66 electrons in a three-dimensional parabolic dot

N = 66 electrons have H = Σ½(pᵢ² + rᵢ²) + ΣV(rᵢⱼ) on ℝ³, in oscillator units, with V = 2/r for each of 2145 pair distances r. This is Hooke's atom with ω = 1/4 in atomic units. E is the ground-state energy.

Bounds are rounded outwards (lower ones down, upper ones up), and the constants in the Onsager bound in the safe direction. Gaps come from the printed numbers.

Filling shells gives 2 × 1.5 + 6 × 2.5 + 12 × 3.5 + 20 × 4.5 + 26 × 5.5 = 293 for V = 0, of which 291.5 is internal. Keeping fractions x of the internal kinetic energy and y of the trap leaves 291.5√(xy).

Tangent: convexity in r² gives 1/r ≥ 3/(2 × 5.3) − r²/(2 × 5.3³). Over 2145 pairs that uses 66 × 2/5.3³ = 0.88664 of the trap, so E ≥ 1.5 + 291.5√0.11336 + 6435/5.3, at least 1313.79.

Pairs: give them 0.4 of the kinetic energy and 0.94 of the trap, as 0.8p²/66 + 0.94r²/132 + 2/r each. Its levels are certified to be at least 0.5933 if even and 0.5942 if odd, and the Young diagram [2³³] allows the most even pairs, (2145 − 1023)/2 = 561. So E ≥ 1.5 + 291.5√(0.6 × 0.06) + 561 × 0.5933 + 1584 × 0.5942 ≥ 1330.86. Giving them everything, as Hall and Post do, yields 1325.76.

Onsager: centre a countercharge 66 on the centre of mass, ρ = 0, filling a ball of radius 5.25. Its potential is at least 99(1 − ρ²/82.6875)/5.25, and its self-energy is 2613.6/5.25. Spreading each electron in a ball of radius 5.25/∛66 costs at most 0.9∛66/5.25. As field energy is positive, ΣV + 0.91222 × ½Σρᵢ² ≥ 2 × (746.742 − 45.724) up to rounding, so E ≥ 1.5 + 291.5√0.08778 + 1402.036, at least 1489.90.

From above, average the C(30, 26) determinants of least quanta at internal frequency Ω. By relative quanta q, with 1/r in units of √(Ω/2π):
q | pairs | ⟨1/r⟩ | product
0 | 370989/3712 | 2 | 199.886
1 | 242325/464 | 4/3 | 696.336
2 | 195693/928 | 7/6 | 246.022
3 | 70845/116 | 1 | 610.733
4 | 313695/1856 | 11/12 | 154.932
5 | 165669/464 | 5/6 | 297.538
6 | 65541/928 | 25/32 | 55.177
7 | 22113/232 | 35/48 | 69.500
8 | 34125/3712 | 133/192 | 6.368
The sum is 2336.492, so the energy is 1.5 + 145.75(Ω + 1/Ω) + 1864.251√Ω, and Ω = 0.28 gives E ≤ 1549.32.

Relative to the shift 1549.32 − 293, the gaps are 19% for the tangent, 17% for pairs and 4.7% for Onsager, so 1489.90 ≤ E ≤ 1549.32.

For other N:
N | free | tangent point | tangent bound | radius | Onsager | Ω | upper
33 | 118.5 | 4.3 | 418.09 | 4.25 | 461.70 | 0.35 | 488.26
65 | 287.5 | 5.25 | 1281.23 | 5.2 | 1452.08 | 0.28 | 1510.51
67 | 298.5 | 5.3 | 1346.89 | 5.25 | 1528.06 | 0.27 | 1588.41
132 | 738 | 6.55 | 4142.70 | 6.55 | 4786.28 | 0.22 | 4923.00